Which excitation classes a density-matrix bound needs: BiH₂⁺ with H1–Bi–H2 at 135°, (6e, 6o)

The model geometry is C2v, with these bond lengths in Å: each Bi–H 1.79. Angle: H1–Bi–H2 89°. From there the angle H1–Bi–H2 is set to 135°. H is the Coulomb Hamiltonian of 6 electrons in the 6 natural orbitals of a ¹A₁ CASSCF/def2-SVP (core potential on Bi) solution, with 9 inner orbitals (4 a₁, 1 a₂, 2 b₁, 2 b₂) kept full. This finite model is defined by its integrals in double precision, and its lower bounds say nothing about the continuum.

Orbitals (C2v labels; main atomic weights):
1 (a₁): mainly s; Bi 6s 78%, H 1s 18%
2 (b₂): σ(Bi–H); H 1s 51%, Bi 6p 46%
3 (a₁): nonbonding; Bi 6p 61%, H 1s 27%
4 (a₁): σ*(Bi–H); H 1s 52%, Bi 6p 35%
5 (b₁): Bi 6pπ
6 (b₂): σ*(Bi–H); Bi 6p 50%, H 1s 48%

The determinant Φ with occupations |222000⟩ lies at −214.3541 hartree. E is H's lowest singlet eigenvalue, in millihartree (mEh) from there, and −E will be called the correlation energy. If operators are sorted by whether each index is filled or empty in Φ, which classes tighten the lower bound?

Energy bounds are rounded outwards (lower ones down, upper ones up). The gaps and percentages that follow come from the printed numbers.

⟨H⟩ is linear in the one- and two-electron density matrices (the moments), so its minimum under conditions that every state obeys is a lower bound, here certified in interval arithmetic. The minimizing moments are called the optimum. With annihilators a, occupations n = a†a and their total N, ⟨B†B⟩ ≥ 0 for any linear combination B of monomials aa (D), a†a† (Q) or a†a (G). For aaa (T1) or a†aa (T2), the three-electron terms cancel in ⟨B†B + BB†⟩ ≥ 0. The moments are spin-invariant, and obey the sum rules ⟨X(N − 6)⟩ = ⟨XS_z⟩ = 0 for X = 1 or a†a.

Full CI (56 ¹A₁ functions) gives a state Ψ with the leading weights |222000⟩ 0.926, |211101⟩ 0.020, |220020⟩ 0.010, |202200⟩ 0.0096, |220200⟩ 0.0091, |121020⟩ 0.0068 and occupations 1.977, 1.949, 1.923, 0.072, 0.042, 0.037. Ψ proves E ≤ −59.7345 and is numerically exact, so a lower bound's gap to that is its own slack. DQG gives E ≥ −63.76 in 0.06 s, a gap of 4.0255 mEh, or 6.7% of the correlation energy.

Write o for an annihilator on the filled orbitals 1, 2 and 3, and v for one on the empty 4, 5 and 6. The column Φ has ⟨B†B⟩, or ⟨B†B + BB†⟩, in Φ for a monomial B on distinct spin orbitals. Moments are uncertified. Barring one class of monomials from the B of DQG gives:
class | monomials | Φ | E ≥ without it | factor on the gap
oo (D) | C(6,2) = 15 | 1 | −66.06 | ×1.57
ov (D) | 6×6 = 36 | 0 | −64.82 | ×1.26
vv (D) | C(6,2) = 15 | 0 | −66.25 | ×1.62
o†o† (Q) | C(6,2) = 15 | 0 | −70.05 | ×2.56
o†v† (Q) | 6×6 = 36 | 0 | −65.58 | ×1.45
v†v† (Q) | C(6,2) = 15 | 1 | −69.70 | ×2.48
o†o (G) | 6×6 = 36 | 0 | −72.07 | ×3.06
o†v (G) | 6×6 = 36 | 0 | −84.2 | ×6.08
v†o (G) | 6×6 = 36 | 1 | −82.5 | ×5.66
v†v (G) | 6×6 = 36 | 0 | −67.15 | ×1.84

Without vv, the optimum violates D, for example on orbitals 3 [nonbonding], 4 [σ*(Bi–H)] and 5 [Bi 6pπ]. Take B₁ = a₃↓a₃↑, B₂ = a₅↓a₅↑ and B₃ = a₄↓a₄↑.
rounded mean of | Ψ | optimum
B₁†B₁ = n₃↑n₃↓ | 0.946 | 0.937
B₂†B₂ = n₅↑n₅↓ | 0.021 | 0.024
B₃†B₃ = n₄↑n₄↓ | 0.025 | 0.020
B₁†B₂ = a†₃↑a†₃↓a₅↓a₅↑ | −0.101 | −0.139
B₁†B₃ = a†₃↑a†₃↓a₄↓a₄↑ | −0.094 | −0.104
B₂†B₃ = a†₅↑a†₅↓a₄↓a₄↑ | 0.007 | −0.023
For B = B₁ + 3B₂ + 3B₃, the last column gives ⟨B†B⟩ = 0.937 + 9×0.024 + 9×0.020 − 6×0.139 − 6×0.104 − 18×0.023 = −0.539, against 0.316 in Ψ.

Without o†o†, the optimum violates Q, for example on orbitals 1 [mainly s], 2 [σ(Bi–H)] and 4 [σ*(Bi–H)]. Take B₁ = a†₄↑a†₄↓, B₂ = a†₂↑a†₂↓ and B₃ = a†₁↑a†₁↓.
rounded mean of | Ψ | optimum
B₁†B₁ = (1−n₄↑)(1−n₄↓) = 1 − n₄↑ − n₄↓ + n₄↑n₄↓ | 0.953 | 0.950
B₂†B₂ = (1−n₂↑)(1−n₂↓) = 1 − n₂↑ − n₂↓ + n₂↑n₂↓ | 0.014 | 0.017
B₃†B₃ = (1−n₁↑)(1−n₁↓) = 1 − n₁↑ − n₁↓ + n₁↑n₁↓ | 0.004 | 0.010
B₁†B₂ = a₄↓a₄↑a†₂↑a†₂↓ = a†₂↑a†₂↓a₄↓a₄↑ | −0.098 | −0.102
B₁†B₃ = a₄↓a₄↑a†₁↑a†₁↓ = a†₁↑a†₁↓a₄↓a₄↑ | −0.029 | −0.065
B₂†B₃ = a₂↓a₂↑a†₁↑a†₁↓ = a†₁↑a†₁↓a₂↓a₂↑ | 0.004 | −0.004
For B = B₁ + 5B₂ + 5B₃, the last column gives ⟨B†B⟩ = 0.950 + 25×0.017 + 25×0.010 − 10×0.102 − 10×0.065 − 50×0.004 = −0.245, against 0.333 in Ψ.

Without o†v, the optimum violates G, for example on orbitals 2 [σ(Bi–H)], 3 [nonbonding] and 4, 6 [σ*(Bi–H)]. Take B₁ = a†₄↑a₂↑, B₂ = a†₃↑a₆↑ and B₃ = a†₃↓a₆↓.
rounded mean of | Ψ | optimum
B₁†B₁ = n₂↑(1−n₄↑) = n₂↑ − n₂↑n₄↑ | 0.956 | 0.951
B₂†B₂ = (1−n₃↑)n₆↑ = n₆↑ − n₃↑n₆↑ | 0.009 | 0.029
B₃†B₃ = (1−n₃↓)n₆↓ = n₆↓ − n₃↓n₆↓ | 0.009 | 0.029
B₁†B₂ = a†₂↑a₄↑a†₃↑a₆↑ = a†₂↑a†₃↑a₆↑a₄↑ | 0.014 | 0.144
B₁†B₃ = a†₂↑a₄↑a†₃↓a₆↓ = a†₂↑a†₃↓a₆↓a₄↑ | 0.076 | 0.154
B₂†B₃ = a†₆↑a₃↑a†₃↓a₆↓ = −a†₃↓a†₆↑a₆↓a₃↑ | 0.002 | −0.001
For B = B₁ − 3B₂ − 3B₃, the last column gives ⟨B†B⟩ = 0.951 + 9×0.029 + 9×0.029 − 6×0.144 − 6×0.154 − 18×0.001 = −0.333, against 0.614 in Ψ.

Now add one three-index class to DQG. An eigenvalue is the least value of a condition's mean square over B with coefficients of norm 1, here at the DQG optimum (– if above −10⁻⁵).
class | monomials | Φ | eigenvalue | E ≥ | gap closed
ooo (T1) | C(6,3) = 20 | 1 | – | −63.76 | 0%
oov (T1) | C(6,2)×6 = 90 | 0 | −0.0039 | −62.51 | 31%
ovv (T1) | 6×C(6,2) = 90 | 0 | −0.0043 | −62.88 | 22%
vvv (T1) | C(6,3) = 20 | 1 | – | −63.76 | 0%
o†oo (T2) | 6×C(6,2) = 90 | 0 | −0.0025 | −63.51 | 6.2%
o†ov (T2) | 6×6×6 = 216 | 0 | −0.0054 | −62.56 | 30%
o†vv (T2) | 6×C(6,2) = 90 | 1 | – | −63.76 | 0%
v†oo (T2) | 6×C(6,2) = 90 | 1 | – | −63.76 | 0%
v†ov (T2) | 6×6×6 = 216 | 0 | −0.0050 | −62.86 | 22%
v†vv (T2) | 6×C(6,2) = 90 | 0 | −0.0023 | −63.69 | 1.7%

Within oov, the DQG optimum violates T1, for example on orbitals 1 [mainly s], 3 [nonbonding] and 5 [Bi 6pπ]. For B = a₅↑a₃↑a₁↑ (braces are anticommutators), {B†, B} = n₁↑n₃↑n₅↑ + (1−n₁↑)(1−n₃↑)(1−n₅↑) = 1 − n₁↑ − n₃↑ − n₅↑ + n₁↑n₃↑ + n₁↑n₅↑ + n₃↑n₅↑ has the rounded mean 0.000 in Ψ, but −0.004 in that optimum. Alone, this inequality gives E ≥ −63.42, closing 8.4% of the gap.

Two classes in the same B also bring their cross terms. The best six of the 21 pairs within T1 or T2:
pair | their separate shares | E ≥ | gap closed
oov with ovv | 31% and 22% | −61.81 | 48%
o†ov with v†ov | 30% and 22% | −61.81 | 48%
oov with vvv | 31% and 0% | −62.07 | 42%
o†oo with o†ov | 6.2% and 30% | −62.10 | 41%
o†ov with v†oo | 30% and 0% | −62.15 | 40%
o†ov with v†vv | 30% and 1.7% | −62.18 | 39%

Across oov and ovv, the DQG optimum violates T1, for example on orbitals 1 [mainly s], 3 [nonbonding], 4 [σ*(Bi–H)] and 5 [Bi 6pπ]. Take B₁ = a₅↑a₃↑a₁↓ and B₂ = a₅↑a₄↑a₁↓.
rounded mean of | Ψ | DQG
{B₁†, B₁} = n₁↓n₃↑n₅↑ + (1−n₁↓)(1−n₃↑)(1−n₅↑) = 1 − n₁↓ − n₃↑ − n₅↑ + n₁↓n₃↑ + n₁↓n₅↑ + n₃↑n₅↑ | 0.0055 | 0.0014
{B₂†, B₂} = n₁↓n₄↑n₅↑ + (1−n₁↓)(1−n₄↑)(1−n₅↑) | 0.0012 | −0.0004
{B₁†, B₂} = [n₁↓n₅↑ − (1−n₁↓)(1−n₅↑)]a†₃↑a₄↑ = −(1 − n₁↓ − n₅↑)a†₃↑a₄↑ | 0.0003 | 0.0020
The last column's −0.0004 for B₂ is already impossible, and the cross term makes it worse. For B = B₁ − B₂, ⟨B†B + BB†⟩ = 0.0014 − 0.0004 − 2×0.0020 = −0.0030, against 0.0061 in Ψ. Alone, this 2×2 block gives E ≥ −63.71, closing 1.2% of the gap.

Across o†ov and v†ov, the DQG optimum violates T2, for example on orbitals 1 [mainly s], 2 [σ(Bi–H)], 3 [nonbonding], 4 [σ*(Bi–H)], 5 [Bi 6pπ] and 6 [σ*(Bi–H)]. Take B₁ = a†₁↓a₄↑a₃↑, B₂ = a†₂↓a₆↑a₁↑, B₃ = a†₁↓a₄↑a₁↑ and B₄ = a†₅↓a₅↑a₁↑, with {B₁†, B₂} = {B₁†, B₄} = 0.
rounded mean of | Ψ | DQG
{B₁†, B₁} = (1−n₁↓)n₃↑n₄↑ + n₁↓(1−n₃↑)(1−n₄↑) = n₁↓ − n₁↓n₃↑ − n₁↓n₄↑ + n₃↑n₄↑ | 0.0202 | 0.0293
{B₂†, B₂} = n₁↑(1−n₂↓)n₆↑ + (1−n₁↑)n₂↓(1−n₆↑) | 0.0195 | 0.0212
{B₃†, B₃} = n₁↑(1−n₁↓)n₄↑ + (1−n₁↑)n₁↓(1−n₄↑) | 0.0066 | 0.0029
{B₄†, B₄} = n₁↑n₅↑(1−n₅↓) + (1−n₁↑)(1−n₅↑)n₅↓ | 0.0000 | 0.0008
{B₁†, B₃} = [(1−n₁↓)n₄↑ − n₁↓(1−n₄↑)]a†₃↑a₁↑ = −(n₁↓ − n₄↑)a†₃↑a₁↑ | −0.0053 | −0.0077
{B₂†, B₃} = −[n₁↑ + (1−n₁↑)]a†₁↓a†₆↑a₄↑a₂↓ = −a†₁↓a†₆↑a₄↑a₂↓ | −0.0056 | −0.0050
{B₂†, B₄} = −[n₁↑ + (1−n₁↑)]a†₅↓a†₆↑a₅↑a₂↓ = −a†₅↓a†₆↑a₅↑a₂↓ | 0.0000 | 0.0009
{B₃†, B₄} = [n₁↑ + (1−n₁↑)]a†₄↑a†₅↓a₅↑a₁↓ = a†₄↑a†₅↓a₅↑a₁↓ | 0.0000 | 0.0010
For B = B₁ + B₂ + 3B₃ − 2B₄, the last column gives ⟨B†B + BB†⟩ = 0.0293 + 0.0212 + 9×0.0029 + 4×0.0008 − 6×0.0077 − 6×0.0050 − 4×0.0009 − 12×0.0010 = −0.0120, against 0.0337 in Ψ. Alone, this 4×4 block gives E ≥ −63.73, closing 0.7% of the gap.

From the best pair, classes are added according to the eigenvalue that they expose at the last optimum.
added | eigenvalue | spin-adapted operators | E ≥ | gap over −E | DQG gap closed | seconds
oov, ovv | −0.0048 | 72 | −61.81 | 3.5% | 48% | 0.08
ooo | −0.0027 | 81 | −61.211 | 2.5% | 63% | 0.1
vvv | −0.0011 | 90 | −60.859 | 1.9% | 72% | 0.1
o†ov | −0.00045 | 171 | −60.815 | 1.8% | 73% | 0.1
o†oo | −0.00049 | 207 | −60.750 | 1.7% | 75% | 0.2
v†oo | −0.00047 | 243 | −60.628 | 1.5% | 78% | 0.2
v†vv | −0.00046 | 279 | −60.400 | 1.1% | 83% | 0.3
v†ov | −0.00043 | 360 | −60.082 | 0.58% | 91% | 0.4
o†vv | −0.00035 | 396 | −59.7660 | 0.053% | 99.2% | 0.4

With 18% of the operators, oov and ovv bring 49% of what all of T1 and T2 bring.